The order of the low levels of BLiH⁷⁺ (line, R = 1.5 bohr)

Two electrons move in the continuum around fixed nuclei: B, H and Li lie on a line in that order, with spacing R, where R = 1.5. In atomic units Ĥ = h₁ + h₂ + 1/r₁₂, with h = −∇²/2 − 5/r_B − 1/r_H − 3/r_Li. Energies omit the nuclear repulsion, 3/1.5 + 5/1.5 + 15/3 ≈ 10.333. The point group is C∞v, of whose rotations about the z axis only multiples of 45° are used to sort the states. Levels are numbered 1¹Σ⁺, 2¹Σ⁺, … in each sector. How much of their order can be proved?

Bounds are rounded outwards (lower ones down, upper ones up). Gaps come from the printed numbers.

The states of h below −2.04 are counted by the eigenvalues above 1 of its Birman–Schwinger kernel. Expanding that in 1950 Sturmians, with a bound on the rest, shows that eigenvalue number 25 is at most 0.97, so there are only 24: 10×σ + 5×π + 2×δ. Gaussian orbitals |i⟩ approximate those, and 5×σ + π more allow for correlation. Bounds on their residuals prove h ≥ Σ eᵢ|i⟩⟨i| − 2.04(1 − P), where P projects on all 31. These are the main ones used below, with their radius about the centre of charge, their mean inverse distance from each kind of centre (which shows where they sit) and their e:

orbital | √⟨r²⟩ | ⟨1/r_B⟩ | ⟨1/r_H⟩ | ⟨1/r_Li⟩ | e
1σ | 1.21 | 5.00 | 0.67 | 0.33 | −14.175
2σ | 1.85 | 0.35 | 0.72 | 2.92 | −6.875
3σ | 0.990 | 1.05 | 1.35 | 0.58 | −5.564
1π | 1.48 | 1.25 | 0.65 | 0.35 | −4.749
4σ | 2.0 | 1.30 | 0.48 | 0.28 | −4.436
5σ | 1.4 | 0.88 | 1.14 | 0.80 | −3.978
2π | 1.8 | 0.52 | 0.73 | 0.69 | −3.517

Without repulsion a configuration has its bare energy, the sum of its e. A state with an electron outside P is only known to lie above −14.175 − 2.04 = −16.215, a ceiling on every bound from these orbitals. Bazley's projection restores part of the repulsion: by Cauchy–Schwarz, 1/r₁₂ is at least the operator that is (Q r₁₂ Q)⁻¹ on a set Q of configurations and 0 elsewhere, so that replacement lowers every level. Here Q holds all 961 products, and the true Ĥ in the same space gives upper bounds (34 s). Each gap is relative to the level's distance below the one-electron ion at −14.169.

level | leading configuration (uncertified) | its bare energy | lower | upper | gap
1¹Σ⁺ | (1σ)² 99% | −14.175 − 14.175 = −28.350 | −25.676 | −25.353 | 2.9%
2¹Σ⁺ | 1σ 2σ over 99% | −14.175 − 6.875 = −21.050 | −20.706 | −20.697 | 0.14%
1³Σ⁺ | 1σ 2σ over 99% | −14.175 − 6.875 = −21.050 | −20.706 | −20.697 | 0.14%
2³Σ⁺ | 1σ 3σ 96% | −14.175 − 5.564 = −19.739 | −18.901 | −18.882 | 0.40%
3¹Σ⁺ | 1σ 3σ 93% | −14.175 − 5.564 = −19.739 | −18.844 | −18.805 | 0.84%
1³Π | 1σ 1π 94% | −14.175 − 4.749 = −18.924 | −17.904 | −17.866 | 1.0%
1¹Π | 1σ 1π 89% | −14.175 − 4.749 = −18.924 | −17.838 | −17.772 | 1.8%
3³Σ⁺ | 1σ 4σ 90% | −14.175 − 4.436 = −18.611 | −17.650 | −17.617 | 0.96%
4¹Σ⁺ | 1σ 4σ 89% | −14.175 − 4.436 = −18.611 | −17.542 | −17.456 | 2.6%
4³Σ⁺ | 1σ 5σ 87% | −14.175 − 3.978 = −18.153 | −17.407 | −17.371 | 1.1%
5¹Σ⁺ | 1σ 5σ 84% | −14.175 − 3.978 = −18.153 | −17.339 | −17.270 | 2.2%
2³Π | 1σ 2π 90% | −14.175 − 3.517 = −17.692 | −17.221 | −17.201 | 0.66%
2¹Π | 1σ 2π 85% | −14.175 − 3.517 = −17.692 | −17.207 | −17.177 | 1.0%

The same calculation puts every other level at −16.831 or above, so exactly 5·1 + 2·2 + 4·3 + 2·6 = 33 states lie lower, counting each level's spin and spatial degeneracy. The proved order is 1¹Σ⁺ < {2¹Σ⁺, 1³Σ⁺} < 2³Σ⁺ < 3¹Σ⁺ < 1³Π < 1¹Π < 3³Σ⁺ < 4¹Σ⁺ < 4³Σ⁺ < 5¹Σ⁺ < {2³Π, 2¹Π}, with overlapping enclosures in braces.

Separate Temple–Lehmann bounds with correlated Gaussians narrow 1¹Σ⁺ to [−25.3708028, −25.3707876], 2¹Σ⁺ to [−20.69831, −20.69803], 1³Σ⁺ to [−20.6982220, −20.6981652], 3¹Σ⁺ to [−18.81088, −18.81006] and 1³Π to [−17.87486, −17.87283].

Where one configuration makes up at least half of both a triplet and a singlet of the same symmetry, the best of these enclosures test Hund's rule. The means are those of the pure configuration in each spin:

configuration | levels | ⟨r₁₂⟩ | ⟨1/r₁₂⟩ | singlet − triplet | lower level
1σ 2σ | 1³Σ⁺, 2¹Σ⁺ | 2.96, 2.96 | 0.346, 0.347 | [−0.0001448, 0.0001920] | undecided
1σ 3σ | 2³Σ⁺, 3¹Σ⁺ | 1.33, 1.30 | 0.913, 1.04 | [0.07112, 0.09094] | triplet
1σ 1π | 1³Π, 1¹Π | 1.08, 1.02 | 1.13, 1.30 | [0.03483, 0.10286] | triplet
1σ 4σ | 3³Σ⁺, 4¹Σ⁺ | 1.14, 1.11 | 1.05, 1.26 | [0.075, 0.194] | triplet
1σ 5σ | 4³Σ⁺, 5¹Σ⁺ | 1.79, 1.76 | 0.760, 0.872 | [0.032, 0.137] | triplet
1σ 2π | 2³Π, 2¹Π | 2.40, 2.39 | 0.502, 0.521 | [−0.006, 0.044] | undecided